A bulk donor with spin–orbit coupling along one axis, in a Zeeman field

In effective atomic units, H = ½p² + 0.4σ_yp_z − 0.2σ_z − 1/r, with Pauli matrices σ. Enclose E, the lowest level with L_z = m = 0 and even parity under z → −z combined with σ_z, in the 3D continuum.

Bounds, including intermediate ones, are rounded outwards (lower ones down, upper ones up), and each ε up to which W ≥ 0 is proved is rounded down. Gaps and percentages come from the printed numbers.

Without the attraction, H₀ has the lowest band ½p² − √((0.4p_z)² + 0.2²). At its minimum the spin lies along the field, and the energy is E₀ = −0.2.

Absorbing the coupling into a matrix gauge field costs at most 0.16/2, so the diamagnetic inequality gives E ≥ −0.5 − 0.08 − 0.2 = −0.78. Giving 0.36p² to the attraction puts its lowest level in this sector, n = 1, at −0.5/0.72. Then the band of H₀ − 0.36p² starts at −0.4²/0.56 − 0.28·0.2²/0.32 ≥ −0.3208. Together, E ≥ −1.0153. From above, the trial function e^(−λr) with nℓ, spin = 1s, ↑ has ⟨H⟩ = 0.5λ² − λ − 0.2, and λ = 1 gives E ≤ −0.7.

To prove E ≥ ε, show that H − ε has no negative eigenvalue. For a share t of the kinetic energy, write H − ε = [t(p² + λ²)/2 − 1/r] + W. The bracket is diagonal in the Sturmians, which are Coulomb functions with the common exponent λ and ⟨1/r⟩ = 1. Its entries are tλn − 1, with n = radial nodes + ℓ + 1, so only the first few are negative. If W ≥ 0, then W ≥ WP(PWP)⁻¹PW for any projector P (Aronszajn), and with P on a few Sturmians that leaves a finite matrix. For one function φ, with w = ⟨s, Wφ⟩ on each Sturmian s, the determinant changes sign, so that one negative eigenvalue is lifted, if ⟨φ, Wφ⟩ + Σw²/(tλn − 1) < 0. Sturmians left out of a table have w = 0.

Take t = 0.68, λ = 1.2 and ε = −0.79. Then the band of H₀ − 0.34p² starts at −0.4²/0.64 − 0.32·0.2²/0.32 = −0.29. That is at least ε + tλ²/2 = −0.3004, so W ≥ 0. For the single Sturmian φ with nℓ, spin = 1s, ↑,
  Wφ = [0.384/r + 0.07 + 0.4σ_yp_z − 0.2σ_z]φ.
The table has each operator's element between s and φ at λ = 1. By scaling, w is their sum with the weights 0.07/1.2 ≈ 0.0583333, 0.4 and −0.2/1.2 ≈ −0.166667, plus 0.384 for s = φ.
s (nℓ, spin) | overlap | σ_yp_z | σ_z | w | tλn − 1 | w²/(tλn − 1)
1s, ↑ | 1 | 0 | 1 | 0.27567 | −0.184 | −0.41301
2s, ↑ | −√2/2 | 0 | −√2/2 | 0.076603 | 0.632 | 0.0092848
2p, ↓ | 0 | −√2/2 | 0 | −0.28284 | 0.632 | 0.12658
The last column and ⟨φ, Wφ⟩ = 0.27567 add up to −0.0015 < 0. That lifts the bracket's only negative entry, so E ≥ −0.79.

A mixture φ = Σ c·s does better, at t = 0.65, λ = 1.2 and ε = −0.75. Then the band of H₀ − 0.325p² starts at −0.4²/0.7 − 0.35·0.2²/0.32 = −61/224. That covers ε + tλ²/2 = −0.282. With ⟨X⟩ for ⟨s, Xφ⟩ at λ = 1.2,
  w = ⟨s, Wφ⟩ = 0.42·n·c + 0.03⟨1⟩ + 0.4⟨σ_yp_z⟩ − 0.2⟨σ_z⟩.
s (nℓ, spin) | c | ⟨1⟩ | ⟨σ_yp_z⟩ | ⟨σ_z⟩ | w | tλn − 1 | w²/(tλn − 1)
1s, ↑ | 20 | 17.845 | −2.1213 | 17.845 | 4.5178 | −0.22 | −92.775
2s, ↑ | −2 | −15.1184 | 0 | −15.1184 | 0.89013 | 0.56 | 1.4149
2p, ↓ | 3 | 5.0000 | −14.142 | −5.0000 | −1.9868 | 0.56 | 7.0489
3s, ↑ | 0 | 2.0412 | 1.2247 | 2.0412 | 0.14288 | 1.34 | 0.0152
3p, ↓ | 0 | −2.5000 | 2.0000 | 2.5000 | 0.22500 | 1.34 | 0.0378
3d, ↑ | 0 | 0 | 3.4641 | 0 | 1.3856 | 1.34 | 1.4328
Here Σ cw = 82.62 and the last column sums to −82.83. Their total is negative, so E ≥ −0.75.

Now P takes all Sturmians with n ≤ N. The upper bound is Rayleigh–Ritz's in the same shells, with its own λ, and both are checked in interval arithmetic.
N | functions | λ | t | lower | upper | gap/binding | seconds, given λ
1 | 1 | 1.2 | 0.68 | −0.790 | −0.700 | 0.16 | 0.009
2 | 3 | 1.2 | 0.65 | −0.74930 | −0.7454 | 0.0071 | 0.009
3 | 6 | 1.2 | 0.65 | −0.748444 | −0.74821 | 4.3e-4 | 0.009
5 | 15 | 1.2 | 0.65 | −0.74836722 | −0.74836682 | 7.3e-7 | 0.009
The binding energy obeys 0.54836682 ≤ E₀ − E ≤ 0.54836722, and relative gaps use its lower end. The earlier lower bounds fall short of the best upper one by 5.8% (diamagnetic inequality), 49% (shared kinetic energy), 7.6% (one-function projection) and 0.30% (mixture).

Perturbation theory from −1/2 adds −0.2 at first order, and −0.08 (ℓ = 1) at second order. Its total, −0.7800, is below the best lower bound by 5.8% of the binding energy.

At N = 3 and λ = 1.2, a small t leaves more Sturmians with tλn < 1, and a large t makes W ≥ 0 fail sooner:
t | 1/(tλ) | W ≥ 0 is proved up to ε = | lower
0.07 | 11.9 | −0.2504 | none found
0.2 | 4.17 | −0.3440 | none found
0.4 | 2.08 | −0.4964 | −0.74888
0.65 | 1.28 | −0.7404 | −0.748444
0.82 | 1.02 | −1.0574 | −1.058

The best Ritz function's moments (uncertified), with the first trial's in brackets, are ⟨1/r⟩ ≈ 1.03 (1.00), ⟨r⟩ ≈ 1.44 (1.50), ⟨σ_yp_z⟩ ≈ −0.255 (0) and ⟨σ_z⟩ ≈ 0.904 (1.00). The weights of ℓ = 0, 1 and 2 are 0.9481, 0.0480 and 0.0038, with the rest at higher ℓ.

Other levels, bounded the same way:
sector | level | lower | upper | level − E ≥ | ≤
m = 0, odd parity | 1 | −0.48752 | −0.48751 | 0.26084 | 0.26086
m = 1, even parity | 1 | −0.34401 | −0.34400 | 0.40435 | 0.40437
m = 1, odd parity | 1 | −0.28547 | −0.28546 | 0.46289 | 0.46291

The sector's lowest level of H + gσ_z is concave in g, and its slope is the mean ⟨σ_z⟩. So the chords between lower bounds at ±g and E ≤ −0.74836682 enclose that mean.
g | lower at g | lower at −g | mean ≥ | ≤
0.06 | −0.69491775 | −0.80321660 | 0.890 | 0.915
0.006 | −0.74295107 | −0.75379718 | 0.9026 | 0.9051
0.0006 | −0.74782497 | −0.74890960 | 0.9030 | 0.9047